Casimir bounds for spins 1/2 on a tube of 5 stacked triangles

All 15 sites have spin s = 1/2. H = Σ J Sᵢ·Sⱼ over 27 bonds:
J = 4 on 1–4, 2–5, 3–6, 4–7, 5–8, 6–9, 7–10, 8–11, 9–12, 10–13, 11–14, 12–15
J = 1 on 1–2, 1–3, 2–3, 4–5, 4–6, 5–6, 7–8, 7–9, 8–9, 10–11, 10–12, 11–12, 13–14, 13–15, 14–15
Bound E₀, the lowest of its 32,768 energies, by splitting H into solvable pieces.

Bounds are rounded outwards (lower ones down, upper ones up). Gaps, the slack and its shares come from the printed numbers.

If H is a sum of pieces, E₀ is at least the sum of their lowest eigenvalues. S(A) sums the spins on the sites A, so S(A)² = Σ s(s+1) + 2Σ Sᵢ·Sⱼ. Two such spins of sizes a and b, coupled to c (written a ⊗ b → c), have S(A)·S(B) = [c(c+1) − a(a+1) − b(b+1)]/2. Images are under the 12 symmetries generated by (2 3)(5 6)(8 9)(11 12)(14 15), (1 2)(4 5)(7 8)(10 11)(13 14) and (1 13)(2 14)(3 15)(4 10)(5 11)(6 12).

Minimizing each bond, E₀ ≥ −15×(1/2)×(1/2 + 1) − 12×4×(1/2)×(1/2 + 1) = −47.25. That would need S₄·S(1,5,6,7) = −4×0.75 = −3, below its minimum −1.5.

A star is a site with some of its neighbours. A linear program shares the couplings among stars:
  0.5 S₇·S(4,8,9,10) ≥ −0.5×(1/2)×(2 + 1) = −0.75; likewise S₈·S(5,7,9,11) and S₉·S(6,7,8,12)
  0.5 S₁·S(2,3,4) ≥ −0.5×(1/2)×(3/2 + 1) = −0.625 [6 images]
  0.5 S₄·S(1,5,7) ≥ −0.5×(1/2)×(3/2 + 1) = −0.625 [12 images]
  2.5 S₄·S(1,7) ≥ −2.5×(1/2)×(1 + 1) = −2.5; likewise S₅·S(2,8), S₆·S(3,9), S₁₀·S(7,13), S₁₁·S(8,14) and S₁₂·S(9,15)
Pairs in several pieces get their full J: 2×0.5 = 1 on 1–2, 4–5, 7–8; 2.5 + 3×0.5 = 4 on 1–4, 4–7 (and pairs equivalent by symmetry). So E₀ ≥ −3×0.75 − 6×0.625 − 12×0.625 − 6×2.5 = −28.5. No weights do better: ⟨Sᵢ·Sⱼ⟩ = −0.25 on 1–2, 4–5, 4–7; −0.75 on 1–4; −0.5 on 7–8 (and images) obeys all such inequalities at this energy. But it makes S(7,8,9)² = 2.25 + 2×(−3×0.5) = −0.75, below its minimum 0.75.

Adding triangles:
  0.5 S₄·S(1,5,6,7) ≥ −0.5×(1/2)×(2 + 1) = −0.75 [6 images]
  0.5 S(1,2,3)² ≥ 0.5×(1/2)×(3/2) = 0.375; likewise S(13,14,15)²
  3.5 S₄·S(1,7) ≥ −3.5×(1/2)×(1 + 1) = −3.5; likewise S₅·S(2,8), S₆·S(3,9), S₁₀·S(7,13), S₁₁·S(8,14) and S₁₂·S(9,15)
  0.5 S(7,8,9)² ≥ 0.5×(1/2)×(3/2) = 0.375
Pairs in several pieces get their full J: 3.5 + 0.5 = 4 on 1–4, 4–7; 2×0.5 = 1 on 4–5 (and pairs equivalent by symmetry). Subtract the squares' s(s+1) terms, 4.5×0.75 = 3.375. So E₀ ≥ −6×0.75 + 2×0.375 − 6×3.5 + 0.375 − 3.375 = −27.75. Bicliques such as S(1,5)·S(2,4) gain nothing.

S(A)², S(B)² and S(A)·S(B) commute, so mixed pieces are solvable too, bonded or not:
  (13/21) S₄·S(1,5,6,7) + (13/168) S(1,5,6,7)² is least at 1/2 ⊗ 2 → 3/2: (13/21)×(−3/2) + (13/168)×6 = −13/28 [6 images]
  −(11/42) S(4,5)·S(3,6,9) + (11/168) S(4,5)² + (31/21) S(3,6,9)² is least at 1 ⊗ 1/2 → 3/2: −(11/42)×(1/2) + (11/168)×2 + (31/21)×(3/4) = 31/28 [6 images]
  (3/7) S₇·S(4,8,9,10) + (3/56) S(4,8,9,10)² is least at 1/2 ⊗ 2 → 3/2: (3/7)×(−3/2) + (3/56)×6 = −9/28 [3 images]
  (3/7) S₁·S(2,3,4) + (1/14) S(2,3,4)² is least at 1/2 ⊗ 3/2 → 1: (3/7)×(−5/4) + (1/14)×(15/4) = −15/56 [6 images]
  (1/56) S(7,8,9)² ≥ (1/56)×(1/2)×(3/2) = 3/224
  −(1/28) S₁·S₅ ≥ −(1/28)×(1/2)×(1/2) = −1/112 [12 images]
  −(87/28) S₁·S₇ ≥ −(87/28)×(1/2)×(1/2) = −87/112; likewise S₂·S₈, S₃·S₉, S₇·S₁₃, S₈·S₁₄ and S₉·S₁₅
  −(3/28) S₄·S₁₀ ≥ −(3/28)×(1/2)×(1/2) = −3/112; likewise S₅·S₁₁ and S₆·S₁₂
Pairs in several pieces get their full J: 2×3/7 + 1/7 = 1 on 1–2; 62/21 + 13/21 + 3/7 = 4 on 1–4, 4–7; 13/84 + 1/7 − 1/28 − 11/42 = 0 on 1–5; 62/21 + 13/84 − 87/28 = 0 on 1–7; 2×13/21 + 13/84 + 11/84 − 2×11/42 = 1 on 4–5; 13/84 + 3/28 − 11/42 = 0 on 4–8; 3/28 − 3/28 = 0 on 4–10; 2×3/7 + 3/28 + 1/28 = 1 on 7–8 (and pairs equivalent by symmetry). Subtract the squares' s(s+1) terms, (1747/56)×(3/4) = 5241/224. So E₀ ≥ −6×13/28 + 6×31/28 − 3×9/28 − 6×15/56 + 3/224 − 12×1/112 − 6×87/112 − 3×3/112 − 5241/224 = −1509/56.

Any state's mean energy bounds E₀ from above. A collinear state with 2, 4, 6, 8, 10, 12, 14 down frustrates 1–3, 4–6, 7–9, 10–12, 13–15 and gives −12×1 − 10×0.25 + 5×0.25 = −13.25. In a coupled state Sᵢ acts as gᵢS(A) (projection theorem), with g = 1 at first. Joining A to B adds the energy K times the product S(A)·S(B), where K = Σ J gᵢgⱼ over the bonds between them:
  Align S(1,7) to 1: g = 1/2.
  Align S(2,8) to 1: g = 1/2.
  Align S(3,9) to 1: g = 1/2.
  S(1,7) with S₄, 1 ⊗ 1/2 → 1/2: product (0.75 − 2 − 0.75)/2 = −1, K = 2×4×(1/2) = 4, energy −4; g scales by (2 − 1)/0.75 = 4/3 and −1/3.
  S(2,8) with S₅, 1 ⊗ 1/2 → 1/2: product (0.75 − 2 − 0.75)/2 = −1, K = 2×4×(1/2) = 4, energy −4; g scales by (2 − 1)/0.75 = 4/3 and −1/3.
  S(1,4,7) with S₁₃, 1/2 ⊗ 1/2 → 1: product (2 − 0.75 − 0.75)/2 = 0.25, K = 0, energy 0; g scales by 1/2 and 1/2.
  S(3,9) with S₆, 1 ⊗ 1/2 → 1/2: product (0.75 − 2 − 0.75)/2 = −1, K = 2×4×(1/2) = 4, energy −4; g scales by (2 − 1)/0.75 = 4/3 and −1/3.
  S(3,6,9) with S₁₅, 1/2 ⊗ 1/2 → 1: product (2 − 0.75 − 0.75)/2 = 0.25, K = 0, energy 0; g scales by 1/2 and 1/2.
  S(2,5,8) with S₁₄, 1/2 ⊗ 1/2 → 1: product (2 − 0.75 − 0.75)/2 = 0.25, K = 0, energy 0; g scales by 1/2 and 1/2.
  S(1,4,7,13) with S₁₀, 1 ⊗ 1/2 → 1/2: product (0.75 − 2 − 0.75)/2 = −1, K = 4×(1/3) + 4×(1/2) = 10/3, energy −10/3; g scales by (2 − 1)/0.75 = 4/3 and −1/3.
  S(1,4,7,10,13) with S₁₂, 1/2 ⊗ 1/2 → 1: product (2 − 0.75 − 0.75)/2 = 0.25, K = 1×(−1/3) = −1/3, energy −1/12; g scales by 1/2 and 1/2.
  S(1,4,7,10,12,13) with S(3,6,9,15), 1 ⊗ 1 → 0: product (0 − 2 − 2)/2 = −2, K = 2×1×(2/9)×(1/3) + 1×(−1/6)×(−1/9) + 4×(1/3)×(1/2) + 4×(1/2)×(1/2) + 1×(1/3)×(1/2) = 2, energy −4.
  S(2,5,8,14) with S₁₁, 1 ⊗ 1/2 → 1/2: product (0.75 − 2 − 0.75)/2 = −1, K = 4×(1/3) + 4×(1/2) = 10/3, energy −10/3.
So E₀ ≤ −4×4 − 2×10/3 − 1/12 = −22.75, with S = 1/2 carried by S(2,5,8,11,14).

method | certified E₀ | relative gap to −24.345
27 bonds | ≥ −47.250 | 94%
+ 123 stars | ≥ −28.500 | 17%
+ 5 triangles | ≥ −27.750 | 14%
+ 12 bicliques | ≥ −27.750 | 14%
43 pieces as above | ≥ −26.947 | 11%
best mixed pieces found on pairs, ≤ 6 connected sites, stars or bicliques (0.1 s) | ≥ −26.890 | 10%
SDP, ⟨O†O⟩ ≥ 0 for O linear in the spins (15 moments, <0.1 s) | ≥ −41.626 | 71%
SDP, O quadratic (401 moments, 0.4 s) | ≥ −24.782 | 1.8%
collinear | ≤ −13.250 | 46%
coupled | ≤ −22.750 | 6.6%
matrix-product state (70 multiplets kept, S = 1/2, 0.6 s) | ≤ −24.345 | 0

Uncertified ⟨Sᵢ·Sⱼ⟩, averaged over images, in the matrix-product state (coupled state in brackets): −0.127 (−0.080) on 1–2, −0.566 (−0.500) on 1–4, −0.083 (−0.020) on 4–5, −0.381 (−0.417) on 4–7, −0.121 (−0.049) on 7–8. The last split's slack, −24.345 + 26.947 = 2.602, divides among its pieces by how far their means in that state (from unrounded correlations) exceed their minima:
piece | mean | minimum | share with images
−(11/42) S(4,5)·S(3,6,9) + (11/168) S(4,5)² + (31/21) S(3,6,9)² | 1.22 | 31/28 | 26%
−(87/28) S₁·S₇ | −0.679 | −87/112 | 23%
(3/7) S₁·S(2,3,4) + (1/14) S(2,3,4)² | −0.184 | −15/56 | 19%
(13/21) S₄·S(1,5,6,7) + (13/168) S(1,5,6,7)² | −0.387 | −13/28 | 18%
(3/7) S₇·S(4,8,9,10) + (3/56) S(4,8,9,10)² | −0.236 | −9/28 | 10%
−(1/28) S₁·S₅ | −0.003 | −1/112 | 3%
−(3/28) S₄·S₁₀ | −0.015 | −3/112 | 1%
(1/56) S(7,8,9)² | 0.027 | 3/224 | 1%
Rounding makes the shares total 101%.